Heat-bath dynamics of the paths of a 3-state Markov chain

A doubly infinite sequence of the letters a, b, c is a stationary Markov chain, whose transition matrix is [[3,2,1], [4,1,1], [1,5,0]]/6. At rate 1 each site is redrawn given all the others. Bound the generator's gap Δ in equilibrium.

All bounds are rounded outwards (lower ones down, upper ones up). The percentage width comes from the printed bounds, as does the percentage after “at least”, which is rounded down.

Minus the generator is H = Σhᵢ, with projectors hᵢ = 1 − (conditional average over site i). In each context, with a dot for that site, the odds of a:b:c are
9:8:1 in a·a
6:2:5 in a·b
3:2:0 in a·c
12:4:1 in b·a
8:1:5 in b·b
4:1:0 in b·c
3:20:0 in c·a
2:5:0 in c·b
1:5:0 in c·c
The moves connect all fillings of 2 or more sites, so only constants are invariant.

Path coupling gives Δ ≥ κ if a one-site difference between two copies always heals faster, by κ, than it spreads. The same update rule extends to forbidden configurations, so the copies may pass through those. The difference heals at rate 1, and spreads at the total variation by which it shifts a neighbour's law. When the site beyond is a, b, c, that is:
difference | left | right | worst total
a/b | 77/234, 71/238, 25/161 | 32/153, 10/91, 1/5 | 2141/3978
a/c | 1/10, 8/85, 5/138 | 88/207, 51/91, 13/30 | 601/910
b/c | 5/13, 5/14, 5/42 | 248/391, 9/14, 19/30 | 187/182
So κ = 1 − 187/182 = −5/182, which fails.

H² is H plus anticommutators, and only nearby ones can be negative. They obey {hᵢ,hⱼ} ≥ −c(hᵢ + hⱼ), with c the largest canonical correlation below 1 between the two sites, given the rest. The leading cases, one for each nonzero value:
context | joint weights | c²
a··a | [[27,24,3], [24,8,2], [3,20,0]] | 101660x² − 20699x + 32 = 0, x = 0.2021
a··b | [[18,6,15], [16,2,10], [2,5,0]] | 74529x² − 17213x + 108 = 0, x = 0.2245
a··c | [[9,6,0], [8,2,0], [1,5,0]] | 0.2007
b··a | [[36,32,4], [12,4,1], [3,20,0]] | 0.1630
b··b | [[24,8,20], [8,1,5], [2,5,0]] | 303212x² − 61943x + 288 = 0, x = 0.1995
b··c | [[12,8,0], [4,1,0], [1,5,0]] | 0.1620
c··a | [[9,8,1], [60,20,5], [0,0,0]] | 0.03236
c··b | [[6,2,5], [40,5,25], [0,0,0]] | 0.01379
c··c | [[3,2,0], [20,5,0], [0,0,0]] | 25²/(5·25·23·7) = 5/161
So c ≤ 0.474: H² ≥ (1 − 2c)H gives Δ ≥ 0.052.

The transfer matrix on a, b, c is [[3,2,1], [4,1,1], [1,5,0]]/6. From (6x + 1)²(x − 1) = 0 its top eigenvalue is 1, with left vector (25, 17, 7) and right (1, 1, 1). So P(aa) = 25/98, P(ab) = 25/147, P(ac) = 25/294, P(ba) = 34/147, P(bb) = 17/294, P(bc) = 17/294, P(ca) = 1/42, P(cb) = 5/42.

Upper bounds. A test function Σₓe^(ikx)uₓ gives Δ ≤ f/S, its Dirichlet form over its variance, per site. Below, [w] is 1 where the string w occurs and 0 elsewhere. For u = [b] − [c] at k = π, f sums probability × rate × |change|² over one direction of each move that contributes: a(b→a)a 50/441 × 1/2 × 1; a(b→a)b 25/882 × 6/13 × 1; a(b→a)c 25/882 × 3/5 × 1; a(c→a)a 25/1764 × 1/2 × 1; a(c→a)b 125/1764 × 6/13 × 1; a(c→b)a 25/1764 × 4/9 × 4; a(c→b)b 125/1764 × 2/13 × 4; b(b→a)a 17/441 × 12/17 × 1; b(b→a)b 17/1764 × 4/7 × 1; b(b→a)c 17/1764 × 4/5 × 1; b(c→a)a 17/1764 × 12/17 × 1; b(c→a)b 85/1764 × 4/7 × 1; b(c→b)a 17/1764 × 4/17 × 4; b(c→b)b 85/1764 × 1/14 × 4; c(b→a)a 5/63 × 3/23 × 1; c(b→a)b 5/252 × 2/7 × 1; c(b→a)c 5/252 × 1/6 × 1. S is the Fourier sum of the covariances at all distances, and both come from unrounded values. The best few distinct bounds from each length of string, with k the best multiple of π/2 or π/3 for each u:
u | mean | covariance at distance 0, 1, … | k | S | f | Δ ≤
[b] | 17/49 | 544/2401, −901/14406, 629/43218 | π | 68/175 | 0.16944 | 0.437
[c] | 1/7 | 6/49, −1/49, 1/294 | π | 6/35 | 0.09704 | 0.567
[a] − [b] | 8/49 | 1994/2401, −829/7203, 661/43218 | π | 1342/1225 | 0.683 | 0.624
[b] − [c] | 10/49 | 1076/2401, −0.161, 0.0411 | π | 1072/1225 | 0.312 | 0.357
[ba] | 34/147 | 0.178, −0.0535, −136/64827 | π | 0.2745 | 0.2320 | 0.846
[cb] | 5/42 | 185/1764, −25/1764, 25/10584 | π | 5/36 | 0.0939 | 0.677
[acb] | 125/1764 | 0.0658, −0.00502, −0.00502 | 2π/3 | 0.0792 | 0.0801 | 1.02
[bcb] | 85/1764 | 0.0459, −0.00232, 0.00437 | π | 0.0624 | 0.0644 | 1.04
Optimizing u on 2, 3, 4, 5, 6 sites (5, 14, 38, 104, 284 parameters, 0.3 s) gives Δ ≤ 0.3560, 0.35243, 0.35226, 0.35226, 0.35226 at k = π.

Lower bounds. Let εₘ be the least nonzero level of m consecutive terms with the worst fixed boundary. Terms more than 1 apart commute, so their products are ≥ 0, and ‖h‖ ≤ 1. Squaring the block and adding its translates, as Knabe did, then gives Δ ≥ (mεₘ − 1)/(m − 1). Gosset and Mozgunov's weights j(m + 1 − j) on the terms give (35/32)(ε₅ − 1/7) at m = 5. A semidefinite program also finds a γ for which H² − γH splits into positive m-term pieces and positive distant products, so Δ ≥ γ.
m | largest matrix | εₘ ≥ | that boundary | Knabe | Gosset–Mozgunov | unknowns in the program | γ | seconds
2 | 8 | 0.5261 | a…b | 0.0522 | 0.0522 | 17 | 0.302 | 0.03
3 | 22 | 0.4357 | a…a | 0.153 | 0.188 | 178 | 0.3498 | 0.05
4 | 60 | 0.4034 | a…a | 0.204 | 0.242 | 1470 | 0.35212 | 1
5 | 164 | 0.3869 | a…c | 0.233 | 0.266 | – | not run | 0.05

So 0.35212 ≤ Δ ≤ 0.35226, a width of 0.040% of the upper bound. The level ε₅ exceeds Δ by at least 9.8%.